Matching powers in a factorization for a linear rotor in an axial field

(a) A linear rotor has H = L² + V with V = −3 cos θ − (15/4) cos²θ − cos³θ − (1/4) cos⁴θ, in units of its rotational constant. E₀ is its lowest energy with L_z = 1. Choose the factorization so as to cancel as much of V as possible. Does it give E₀ exactly?
(b) As in (a), with V = −6 cos θ − (27/4) cos²θ − 2 cos³θ − (1/4) cos⁴θ.

Bounds are rounded outwards (lower ones down, upper ones up). Gaps and percentages come from the rounded numbers as printed.

(a) Writing ψ = f(θ) sin θ e^(iϕ) turns H into −∇² + V on f, where ∇²f = f″ + 3f′ cot θ, with weight sin³θ, and V gains the constant 2. With c = cos θ ∈ [−1, 1] and the constant 2 included, V = −c⁴/4 − c³ − 15c²/4 − 3c + 2.

For real W(θ), integrating ‖f′ + Wf‖² by parts gives H = A†A + U, with A = d/dθ + W and U = V + div W − W², where div W = W′ + 3W cot θ. As A†A ≥ 0, E₀ ≥ inf U, and a number lies under U if the difference can be written with no negative term. Take W = (ac + b) sin θ, and cancel the coefficients in U of
  c⁴: a² − 1/4 = 0, take a = 1/2
  c³: 2ab − 1 = b − 1 = 0, so b = 1

With W = (c/2 + 1) sin θ,
  div W = 5c²/2 + 4c − 1/2 and W² = −c⁴/4 − c³ − 3c²/4 + c + 1
  U = 1/2 − c²/2
  U = (1/2)(1 − c²) ≥ 0
so E₀ ≥ 0, though not with equality, as U isn't constant.

It pays to cancel less. For W = (3c/5 + 1) sin θ,
  div W = 3c² + 4c − 3/5 and W² = −9c⁴/25 − 6c³/5 − 16c²/25 + 6c/5 + 1
  U = 11c⁴/100 + c³/5 − 11c²/100 − c/5 + 2/5
  U − 29/100 = (11/100)(c² + 10c/11 − 1)² + 21c²/1100 ≥ 0
so E₀ ≥ 29/100 = 0.29.

Upper bound. The mean energy of any trial state is at least E₀. Take f = 1 + c, so that f′ = −sin θ. Averaging over the normalized measure, ⟨cⁿ⁺²⟩/⟨cⁿ⟩ = (n + 1)/(n + 5) and odd moments vanish, so ⟨c²⟩ = 1/5, ⟨c⁴⟩ = 3/35 and ⟨c⁶⟩ = 1/21. Then
  norm = ⟨c² + 2c + 1⟩ = 1/5 + 1 = 6/5
  kinetic = ⟨−c² + 1⟩ = −1/5 + 1 = 4/5
  potential = ⟨−c⁶/4 − 3c⁵/2 − 6c⁴ − 23c³/2 − 31c²/4 + c + 2⟩ = −1/84 − 18/35 − 31/20 + 2 = −8/105
and E₀ ≤ (4/5 − 8/105)/(6/5) = 38/63 < 0.604.

A more flexible state does better. Take f = 1 + 4c/3 + c², so that f′ = (−2c − 4/3) sin θ. With ⟨c⁸⟩ = 1/33 as well,
  norm = ⟨c⁴ + 8c³/3 + 34c²/9 + 8c/3 + 1⟩ = 3/35 + 34/45 + 1 = 116/63
  kinetic = ⟨−4c⁴ − 16c³/3 + 20c²/9 + 16c/3 + 16/9⟩ = −12/35 + 4/9 + 16/9 = 592/315
  potential = ⟨−c⁸/4 − 5c⁷/3 − 265c⁶/36 − 157c⁵/9 − 277c⁴/12 − 17c³ − 151c²/36 + 7c/3 + 2⟩ = −1/132 − 265/756 − 277/140 − 151/180 + 2 = −2444/2079
and E₀ ≤ (592/315 − 2444/2079)/(116/63) = 1829/4785 < 0.383.

So 0.290 ≤ E₀ ≤ 0.383, a gap of 1.1% of the height above the bottom of the well (8.34). Numerically (uncertified) E₀ ≈ 0.3426. On the same scale the lower bounds 0.000 and 0.290 miss it by 4.1% and 0.63%, and the upper bounds 0.604 and 0.383 by 3.1% and 0.48%.

(b) With c = cos θ ∈ [−1, 1] and the constant 2 included, V = −c⁴/4 − 2c³ − 27c²/4 − 6c + 2.

Take W = (ac + b) sin θ, and cancel the coefficients in U of
  c⁴: a² − 1/4 = 0, take a = 1/2
  c³: 2ab − 2 = b − 2 = 0, so b = 2

With W = (c/2 + 2) sin θ,
  div W = 5c²/2 + 8c − 1/2 and W² = −c⁴/4 − 2c³ − 15c²/4 + 2c + 4
  U = −c²/2 − 5/2
  U + 3 = 1/2 − c²/2 = (1/2)(1 − c²) ≥ 0
so E₀ ≥ −3, though not with equality, as U isn't constant.

It pays to cancel less. For W = (7c/12 + 2) sin θ,
  div W = 35c²/12 + 8c − 7/12 and W² = −49c⁴/144 − 7c³/3 − 527c²/144 + 7c/3 + 4
  U = 13c⁴/144 + c³/3 − 25c²/144 − c/3 − 31/12
  U + 111/40 = (c − 2/3)²[(c + 1)(13c/144 + 157/432) + 1/36] + (173/9720 − 13c/972) ≥ 0
so E₀ ≥ −111/40 = −2.775.

Upper bound. Take f = 1 + 2c, so that f′ = −2 sin θ. Averaging over the normalized measure, ⟨cⁿ⁺²⟩/⟨cⁿ⟩ = (n + 1)/(n + 5) and odd moments vanish, so ⟨c²⟩ = 1/5, ⟨c⁴⟩ = 3/35 and ⟨c⁶⟩ = 1/21. Then
  norm = ⟨4c² + 4c + 1⟩ = 4/5 + 1 = 9/5
  kinetic = ⟨−4c² + 4⟩ = −4/5 + 4 = 16/5
  potential = ⟨−c⁶ − 9c⁵ − 141c⁴/4 − 53c³ − 91c²/4 + 2c + 2⟩ = −1/21 − 423/140 − 91/20 + 2 = −118/21
and E₀ ≤ (16/5 − 118/21)/(9/5) = −254/189 < −1.343.

A more flexible state does better. Take f = 1 + 3c + 3c², so that f′ = (−6c − 3) sin θ. With ⟨c⁸⟩ = 1/33 as well,
  norm = ⟨9c⁴ + 18c³ + 15c² + 6c + 1⟩ = 27/35 + 3 + 1 = 167/35
  kinetic = ⟨−36c⁴ − 36c³ + 27c² + 36c + 9⟩ = −108/35 + 27/5 + 9 = 396/35
  potential = ⟨−9c⁸/4 − 45c⁷/2 − 201c⁶/2 − 207c⁵ − 407c⁴/2 − 193c³/2 − 51c²/4 + 6c + 2⟩ = −3/44 − 67/14 − 1221/70 − 51/20 + 2 = −8796/385
and E₀ ≤ (396/35 − 8796/385)/(167/35) = −4440/1837 < −2.416.

So −2.775 ≤ E₀ ≤ −2.416, a gap of 2.9% of the height above the bottom of the well (12.3). Numerically (uncertified) E₀ ≈ −2.7284. On the same scale the lower bounds −3.000 and −2.775 miss it by 2.2% and 0.38%, and the upper bounds −1.343 and −2.416 by 11% and 2.5%.